Ternary alloy on the stacked kagome lattice: how to share the energy among clusters

The infinite stacked kagome lattice consists of the integer points (x, y, z) with x and y not both even, with metric R² = x² + xy + y² + z². Each site holds an atom X, Y or Z. An X or Y has the energy −μ, and a pair of them has V, labelled by its symmetry class and species. Z has no energy.

class | R² | example | pairs per site
1 | 1 | (1,0,0) to (0,1,0), Δz = 0 | 2
1′ | 1 | (1,0,0) to (1,0,1), Δz = ±1 | 1

Bound the ground-state energy per site, E₀, for (V₁_XX, V₁_YY, V₁_XY, V₁′_XX, V₁′_YY, V₁′_XY, μ_X, μ_Y) = (3, 1, 1, 3, 2, 3, 3, 3), (4, 1, 3, 4, 2, −4, 7, 6) and (6, 1, 7, 2, 5, −5, 5, 3).

With θ and P the fractions of sites and of ordered pairs that hold those species, the energy per site is E = 2V₁_XX P₁_XX + 2V₁_YY P₁_YY + 4V₁_XY P₁_XY + V₁′_XX P₁′_XX + V₁′_YY P₁′_YY + 2V₁′_XY P₁′_XY − μ_X θ_X − μ_Y θ_Y. If a cluster's energy ε averages to E over its symmetry images, then E₀ ≥ min ε. Equal shares divide each coefficient by the number of such terms in the cluster. Optimized shares, from a linear program, move weight between terms that are congruent under the lattice's symmetries. Consistent marginals also allow differences of congruent products that are not in H, which average to zero too. Every bound is checked exactly on all states. The clusters need not be nested, and a site's letter also stands for its value.

sites | cluster | terms in θ_X, θ_Y, P₁_XX, P₁_YY, P₁_XY, P₁′_XX, P₁′_YY, P₁′_XY | states up to symmetry
4 | a (1,0,0), b (0,1,0), c (1,0,1), d (0,1,1) | 4, 4, 2, 2, 4, 2, 2, 4 | 27
6 | a (1,0,0), b (0,1,0), c (1,1,0), d (1,0,1), e (0,1,1), f (1,1,1) | 6, 6, 6, 6, 12, 3, 3, 6 | 92
7 | a (1,0,0), b (0,1,0), c (1,0,1), d (0,1,1), e (1,1,1), f (1,0,2), g (0,1,2) | 7, 7, 5, 5, 10, 4, 4, 8 | 648

The 4-site cluster can be checked by hand. The table below lists its states up to symmetry, with their sums of the terms in θ_X, θ_Y, P₁_XX, P₁_YY, P₁_XY, P₁′_XX, P₁′_YY, P₁′_XY, and their energies.
For (3, 1, 1, 3, 2, 3, 3, 3), equal shares for (θ_X, θ_Y, P₁_XX, P₁_YY, P₁_XY, P₁′_XX, P₁′_YY, P₁′_XY) are (−3/4, −3/4, 3, 1, 1, 3/2, 1, 3/2), which gives ε₁ ≥ −3/2.
For (4, 1, 3, 4, 2, −4, 7, 6), equal shares are (−7/4, −3/2, 4, 1, 3, 2, 1, −2), which gives ε₂ ≥ −23/4.
For (6, 1, 7, 2, 5, −5, 5, 3), equal shares are (−5/4, −3/4, 6, 1, 7, 1, 5/2, −5/2), which gives ε₃ ≥ −9/2.

abcd | sums of its terms | 4ε₁ | 4ε₂ | 4ε₃
ZZZZ | 0, 0, 0, 0, 0, 0, 0, 0 | 0 | 0 | 0
ZZZX | 1, 0, 0, 0, 0, 0, 0, 0 | −3 | −7 | −5
ZZZY | 0, 1, 0, 0, 0, 0, 0, 0 | −3 | −6 | −3
ZZXX | 2, 0, 1, 0, 0, 0, 0, 0 | 6 | 2 | 14
ZZXY | 1, 1, 0, 0, 1, 0, 0, 0 | −2 | −1 | 20
ZZYY | 0, 2, 0, 1, 0, 0, 0, 0 | −2 | −8 | −2
ZXZX | 2, 0, 0, 0, 0, 1, 0, 0 | 0 | −6 | −6
ZXZY | 1, 1, 0, 0, 0, 0, 0, 1 | 0 | −21 | −18
ZXXZ | 2, 0, 0, 0, 0, 0, 0, 0 | −6 | −14 | −10
ZXXX | 3, 0, 1, 0, 0, 1, 0, 0 | 9 | 3 | 13
ZXXY | 2, 1, 0, 0, 1, 0, 0, 1 | 1 | −16 | 5
ZXYZ | 1, 1, 0, 0, 0, 0, 0, 0 | −6 | −13 | −8
ZXYX | 2, 1, 0, 0, 1, 1, 0, 0 | 1 | 0 | 19
ZXYY | 1, 2, 0, 1, 0, 0, 0, 1 | 1 | −23 | −17
ZYZY | 0, 2, 0, 0, 0, 0, 1, 0 | −2 | −8 | 4
ZYXX | 2, 1, 1, 0, 0, 0, 0, 1 | 9 | −12 | 1
ZYXY | 1, 2, 0, 0, 1, 0, 1, 0 | −1 | −3 | 27
ZYYZ | 0, 2, 0, 0, 0, 0, 0, 0 | −6 | −12 | −6
ZYYX | 1, 2, 0, 0, 1, 0, 0, 1 | 1 | −15 | 7
ZYYY | 0, 3, 0, 1, 0, 0, 1, 0 | −1 | −10 | 5
XXXX | 4, 0, 2, 0, 0, 2, 0, 0 | 24 | 20 | 36
XXXY | 3, 1, 1, 0, 1, 1, 0, 1 | 16 | 1 | 28
XXYY | 2, 2, 1, 1, 0, 0, 0, 2 | 16 | −22 | −8
XYXY | 2, 2, 0, 0, 2, 1, 1, 0 | 6 | 10 | 54
XYYX | 2, 2, 0, 0, 2, 0, 0, 2 | 8 | −18 | 20
XYYY | 1, 3, 0, 1, 1, 0, 1, 1 | 6 | −13 | 18
YYYY | 0, 4, 0, 2, 0, 0, 2, 0 | 4 | −8 | 16

For (3, 1, 1, 3, 2, 3, 3, 3), take species Y where x + z ≡ 0 mod 2; otherwise species Z (6-site cell). Its moments (θ_X, θ_Y, P₁_XX, P₁_YY, P₁_XY, P₁′_XX, P₁′_YY, P₁′_XY) are (0, 1/2, 0, 1/6, 0, 0, 0, 0), so E₀ ≤ −7/6. The table gives a lowest state of each cluster under equal shares, and its lower bounds. Gaps, in brackets, are relative to the ordering energy (a uniformly random configuration’s energy minus this one’s), 5/9 + 7/6 = 31/18. Consistent marginals gain nothing over optimized shares on these clusters. An entry “same” repeats the bound to its left.

sites | lowest state | equal | optimized
4 | ZXXZ | −3/2 (19%) | same
6 | ZZXXYZ | −7/6 | same
7 | XYZZXXY | −47/35 (10%) | −7/6

So E₀ = −7/6. On 7 sites equal shares pick XYZZXXY, which, averaged over the cluster's symmetries, gives ⟨cʸ⟩ = 0 but ⟨aʸ⟩ = 1/2 (aˣ is 1 if a holds X, and otherwise 0), although these are congruent.

For (4, 1, 3, 4, 2, −4, 7, 6), take species Z at (1,1,0); species X at (1,0,0), (0,1,0); otherwise species Y, with periods (2,0,0), (0,2,0), (0,0,2) (6-site cell). Its moments are (1/3, 1/2, 1/6, 1/2, 0, 0, 0, 1/3), so E₀ ≤ −17/3. Gaps, in brackets, are relative to the ordering energy, −19/9 + 17/3 = 32/9. Consistent marginals gain nothing over optimized shares on these clusters.

sites | lowest state | equal | optimized
4 | ZXYY | −23/4 (2.3%) | same
6 | ZXXYYY | −17/3 | same
7 | YYXXZYY | −246/35 (38%) | −17/3

So E₀ = −17/3. On 7 sites equal shares pick YYXXZYY, which gives ⟨eʸ⟩ = 0 but ⟨aʸ⟩ = 1.

For (6, 1, 7, 2, 5, −5, 5, 3), take species Y at (0,1,0), (1,1,0); species X at (0,1,1), (1,1,1); otherwise species Z, with periods (2,0,0), (0,2,0), (0,0,2) (6-site cell). Its moments are (1/3, 1/3, 1/6, 1/6, 0, 0, 0, 1/3), so E₀ ≤ −11/3. Gaps, in brackets, are relative to the ordering energy, 5/3 + 11/3 = 16/3. Consistent marginals gain nothing over optimized shares on these clusters.

sites | lowest state | equal | optimized
4 | ZXZY | −9/2 (16%) | same
6 | ZXXZYY | −11/3 | same
7 | YYXXZYY | −173/35 (24%) | −11/3

So E₀ = −11/3. On 7 sites equal shares pick YYXXZYY, which gives ⟨cˣdˣ⟩ = 1 but ⟨aˣbˣ⟩ = 0.

The linear programs for the two largest clusters took 0.05 s on 6 sites and 0.3 s on 7 sites.